Finite-size gap criteria for a spin-1 chain with a polarized valence bond

On an infinite chain with the spin-1 states |+⟩, |0⟩, |−⟩, Ω has amplitudes ⋯A(s₁)A(s₂)⋯, where
A(+) = [[0,1], [0,0]]
A(0) = [[1,0], [0,−2]]
A(−) = [[0,0], [−1,0]]
In H = Σhᵢ, each h projects 2 adjacent sites on the kernel of their density matrix in Ω. Bound the bulk gap Δ.

All bounds are rounded outwards (lower ones down, upper ones up). The percentage width comes from the printed bounds, as does the percentage after “at least”, which is rounded down.

The entries of A(s₁)A(s₂) give the 2-site states that occur in Ω:
(1,1): −|+−⟩ + |00⟩
(1,2): −2|+0⟩ + |0+⟩
(2,1): 2|0−⟩ − |−0⟩
(2,2): 4|00⟩ − |−+⟩
They span 4 of 9 dimensions. Products of length 2 span all 2×2 matrices and 3 sites have exactly 4 zero-energy states. So on any longer stretch those differ only by their end indices, and Ω is the infinite chain's only one. The range of h is the orthogonal complement, spanned by these orthogonal vectors (squared norms in brackets):
φ₁ = |++⟩ (1)
φ₂ = |−−⟩ (1)
φ₃ = |+0⟩ + 2|0+⟩ (5)
φ₄ = |+−⟩ + |00⟩ + 4|−+⟩ (18)
φ₅ = |0−⟩ + 2|−0⟩ (5)

H² is H plus anticommutators, and only those of overlapping terms can be negative. Projectors obey {h₁,h₂} ≥ −c(h₁ + h₂), where c² is the largest eigenvalue x < 1 of h₁h₂. Its distinct blocks with such an x above 0, with the inner products of the unnormalized vectors:
φ₁|0⟩, φ₃|+⟩ against |0⟩φ₁, |+⟩φ₃: [[0,1], [2,2]]; (25x − 4)(x − 1) = 0; x = 4/25
φ₁|−⟩, φ₃|0⟩, φ₄|+⟩ against |−⟩φ₁, |0⟩φ₃, |+⟩φ₄: [[0,0,1], [0,2,1], [4,2,4]]; (81x − 4)(25x − 4)(x − 1) = 0; x = 4/25
φ₃|−⟩, φ₄|0⟩, φ₅|+⟩ against |−⟩φ₃, |0⟩φ₄, |+⟩φ₅: [[0,2,1], [4,1,2], [4,4,0]]; (x − 1)(202500x² − 25825x + 784) = 0; x = 0.0777
So c ≤ 2/5: H² ≥ (1 − 2c)H gives Δ ≥ 1/5.

Finite-size criteria. Let εₘ be the least nonzero level of m consecutive terms. Here ε₆ ≥ 0.3032, so for weights wⱼ the translates of (Σwⱼhⱼ)² sum to at least ε₆(Σwⱼ)²H/6, by Cauchy–Schwarz. That sum counts the products of terms n apart with weight qₙ = Σwⱼwⱼ₊ₙ. Compared with q₁H², it lacks only products of commuting terms, which are ≥ 0, and h² = h bounds its excess.
Knabe's flat weights: w = (1, 1, 1, 1, 1, 1), q = (6, 5, 4, 3, 2, 1), so 5H² + H ≥ (6²/6)·0.3032H, and Δ ≥ 0.163.
Gosset and Mozgunov's j(m + 1 − j): w = (3, 5, 6, 6, 5, 3), q = (140, 126, 96, 61, 30, 9), so 126H² + 14H ≥ (28²/6)·0.3032H, and Δ ≥ 0.203.

The transfer map E(X) = ΣA(s)XA(s)ᵀ is [[1,1], [1,4]] on X₁₁,X₂₂ and −2 on X₁₂ (likewise transposed). From (x + 2)²(x² − 5x + 3) = 0 its top eigenvalue is λ = (5 + √13)/2, with left eigenvector L = diag(1, 3.303) and right R = diag(1, 3.303). The next in modulus is −2, so the correlation length is 1.31.

Upper bound. Superpose, with phases zˣ = e^(ikx), the states in which site x has B in place of A, where B(+) = e₂₂, B(0) = e₂₁, B(−) = 0 in matrix units eᵢⱼ. A term of H feels only the copies with B under it, and each φ with N ≠ 0 contributes (from unrounded λ, L and R, here and below):
φ | N = ⟨φ|BA + zAB⟩ | tr(N†LNR)/‖φ‖²
φ₁ | ze₁₂ | 3.3028
φ₃ | ze₁₁ − 4ze₂₂ | 35.107
φ₄ | −2ze₂₁ | 0.73395
The sum 39.14, over λ²tr(LR) = 220.5, is the energy per site: 0.1775 at k = π. Copies 0,1,2,3 sites apart overlap by 0.277, −0.129, 0.0599, −0.0279, and the Fourier sum of all overlaps is the squared norm per site, 0.7591. So Δ ≤ 0.234. The single mode Σₓe^(ikx)(Oₓ − ⟨O⟩)Ω with O = |0⟩⟨+| and k = π gives 0.272. Optimizing B on 1, 2, 3, 4, 5 sites (8, 24, 72, 216, 648 parameters, 2 s) gives Δ ≤ 0.2339, 0.2328, 0.2326, 0.2326, 0.2326 at k = π.

The lower bounds from each length follow. A semidefinite program also finds a γ for which H² − γH splits into positive m-term pieces and positive distant products, so Δ ≥ γ.
m | largest matrix | εₘ ≥ | Knabe | Gosset–Mozgunov | unknowns in the program | γ | seconds
2 | 7 | 3/5 | 1/5 | 1/5 | 5 | 0.200 | 0.02
3 | 19 | 0.4434 | 0.1651 | 0.199 | 59 | 0.2239 | 0.05
4 | 51 | 0.3689 | 0.158 | 0.201 | 525 | 0.2301 | 0.2
5 | 141 | 0.3280 | 4/25 | 0.2025 | – | not run | 0.04
6 | 393 | 0.3032 | 0.163 | 0.203 | – | not run | 0.4

So 0.2301 ≤ Δ ≤ 0.2326, a width of 1.1% of the upper bound. The level ε₆ exceeds Δ by at least 30%.

Multiplying A(0) by t and rebuilding h gives these brackets, from γ on 4 terms and B on 4 sites:
t | correlation length | Δ
1/3 | 1.78 | 0.119 to 0.121
1/2 | 0.820 | 0.425 to 0.426
1 | 1.31 | 0.230 to 0.233
2 | 1.43 | 0.202 to 0.203
3 | 1.44 | 0.200 to 0.201